The best order of 7 unequal ions on a ring

7 classical particles move on a circle of radius 1: 3 of kind A (charge q = 3), 2 of kind B (charge q = 4), 1 of kind C (charge q = 6) and 1 of kind D (charge q = 9). A pair at chord distance r adds qq′/r. Find the order in the ground state, and enclose its energy E₀.

Bounds, including the cost of other orders, are rounded outwards (lower ones down, upper ones up), and the closest rival's energy down and its slack up. Percentages come from the printed bounds.

Clusters first. Each pair is best off diametrically opposite, which gives AA 3 × 4.5, AB 6 × 6, AC 3 × 9, AD 3 × 13.5, BB 1 × 8, BC 2 × 12, BD 2 × 18, CD 1 × 27. So E₀ ≥ 212. The sum of a triple's three such pair energies has the minimum (certified as below) AAA 15.588 (×1), AAB 19.019 (×6), AAC 25.733 (×3), AAD 35.587 (×3), ABB 23.051 (×3), ABC 30.938 (×6), ABD 42.503 (×6), ACD 56.052 (×3), BBC 36.823 (×1), BBD 50.162 (×1), BCD 65.133 (×2). Each pair lies in 5 triples, and dividing the total by 5 gives E₀ ≥ 241.77. The 35 clusters of 4, divided by 10, give 265.28. The 21 clusters of 5, divided by 10, give 284.98.

In a fixed cyclic order a pair's angle θ stays between 0 and 2π, and with r = 2 sin(θ/2) its energy has a second derivative of at least (1/8)qq′. Under shifts δ with Σqδ = 0, the pairs' Taylor terms ½ × (1/8)qq′(δ − δ′)² add up to 2Σqδ², as Σq = 32. So trial angles with net torques G (per radian) bound their whole order by E ≥ E_trial − Σ (1/8)G²/q. Take AACBBAD at 0, 40.24, 91.11, 146.69, 194.83, 239.17, 299.67 degrees. For each later particle, a row gives the distance, the pair energy and the torque on that particle, each calculated from the angles.
A₁ | 0.688, 13.0818715, 17.8546 | 1.4278, 12.6064025, 6.1823 | 1.9161, 6.2627349, 0.9368 | 1.9833, 6.0505987, −0.3937 | 1.7392, 5.1746489, −1.4689 | 1.005, 26.8661048, −23.1128
A₂ | 0.859, 20.955239, 22.0311 | 1.602, 7.4907053, 2.7993 | 1.951, 6.1505951, 0.6933 | 1.9728, 4.5621074, −0.3803 | 1.5385, 17.5499651, −7.289
C₃ | 0.9325, 25.7382456, 24.4188 | 1.573, 15.2573911, 5.9903 | 1.9228, 9.3612907, 1.3395 | 1.9382, 27.8608475, −3.5456
B₄ | 0.8157, 19.6149369, 21.9557 | 1.4445, 8.3074503, 3.9777 | 1.9447, 18.5122495, 2.2239
B₅ | 0.7547, 15.900107, 19.5102 | 1.585, 22.7128599, 8.7393
A₆ | 1.0075, 26.7977319, 22.9754
particle | G | slack
A₁ | 0.0017 | 1.2×10⁻⁷
A₂ | 0.0002 | 1.7×10⁻⁹
C₃ | 0.0104 | 2.3×10⁻⁶
B₄ | −0.0024 | 1.8×10⁻⁷
B₅ | −0.0039 | 4.8×10⁻⁷
A₆ | 0.0028 | 3.3×10⁻⁷
D₇ | −0.0088 | 1.1×10⁻⁶
The rows' pair energies sum to 70.0423613 + 56.7086119 + 78.2177749 + 46.4346367 + 38.6129669 + 26.7977319. The minimum for AACBBAD is therefore in [316.814079, 316.814084].

trial for AACBBAD | lower | upper | gap/E₀
equal spacing | 287 | 320 | 10%
equilibrium rounded to 5° | 316.47 | 316.88 | 0.13%
equilibrium rounded to 1° | 316.759 | 316.822 | 0.020%
equilibrium rounded to 0.1° | 316.81324 | 316.81418 | 0.00030%
Measured from the final upper bound, the cluster bounds leave 33%, 24%, 16% and 10%.

The closest rival, ABACBAD, taken at 0, 44.17, 87.81, 138.58, 194.25, 238.91, 299.55, has the torques −0.0019, 0.0076, 0.005, −0.0084, 0.0005, −0.0027, 4×10⁻⁵, so it can't go below its energy less its slack, 316.81530 − 0.00001 = 316.81529. Certifying all 30 orders (up to rotation and reflection) at their equilibria, in interval arithmetic, took 0.04 s. The table has the lowest 14 and the highest two.
rank | order | spacings, each to the nearest degree | E, at least
1 | AACBBAD | 40, 51, 56, 48, 44, 60, 60 | 316.814082
2 | ABACBAD | 44, 44, 51, 56, 45, 61, 60 | 316.81530
3 | ABBACAD | 44, 48, 44, 51, 52, 61, 61 | 316.8440
4 | AABCBAD | 40, 44, 55, 56, 45, 61, 60 | 316.8840
5 | ABACABD | 44, 44, 51, 51, 44, 66, 61 | 316.9025
6 | ABABCAD | 44, 43, 43, 55, 52, 61, 60 | 316.915
7 | AACABBD | 40, 51, 51, 44, 49, 66, 60 | 316.921
8 | AABBCAD | 40, 43, 48, 56, 52, 61, 60 | 316.924
9 | AACBABD | 40, 51, 55, 44, 44, 66, 60 | 316.957
10 | AABCABD | 40, 43, 55, 51, 44, 66, 60 | 316.967
11 | AABDABC | 39, 44, 65, 61, 45, 56, 50 | 316.994
12 | ABABDAC | 43, 43, 44, 66, 61, 52, 51 | 317.004
13 | AAACBBD | 40, 39, 50, 56, 49, 66, 60 | 317.038
14 | AABBDAC | 39, 43, 48, 66, 61, 52, 50 | 317.060
29 | AAABBDC | 39, 38, 43, 48, 66, 75, 51 | 317.649
30 | AAABCDB | 39, 38, 43, 56, 75, 66, 43 | 317.727
The first equilibrium's energy is at most 316.814083. So 316.814082 ≤ E₀ ≤ 316.814083, and the ground state is AACBBAD. Any inequivalent order costs at least 0.0012 more, about 0.00038% of E₀.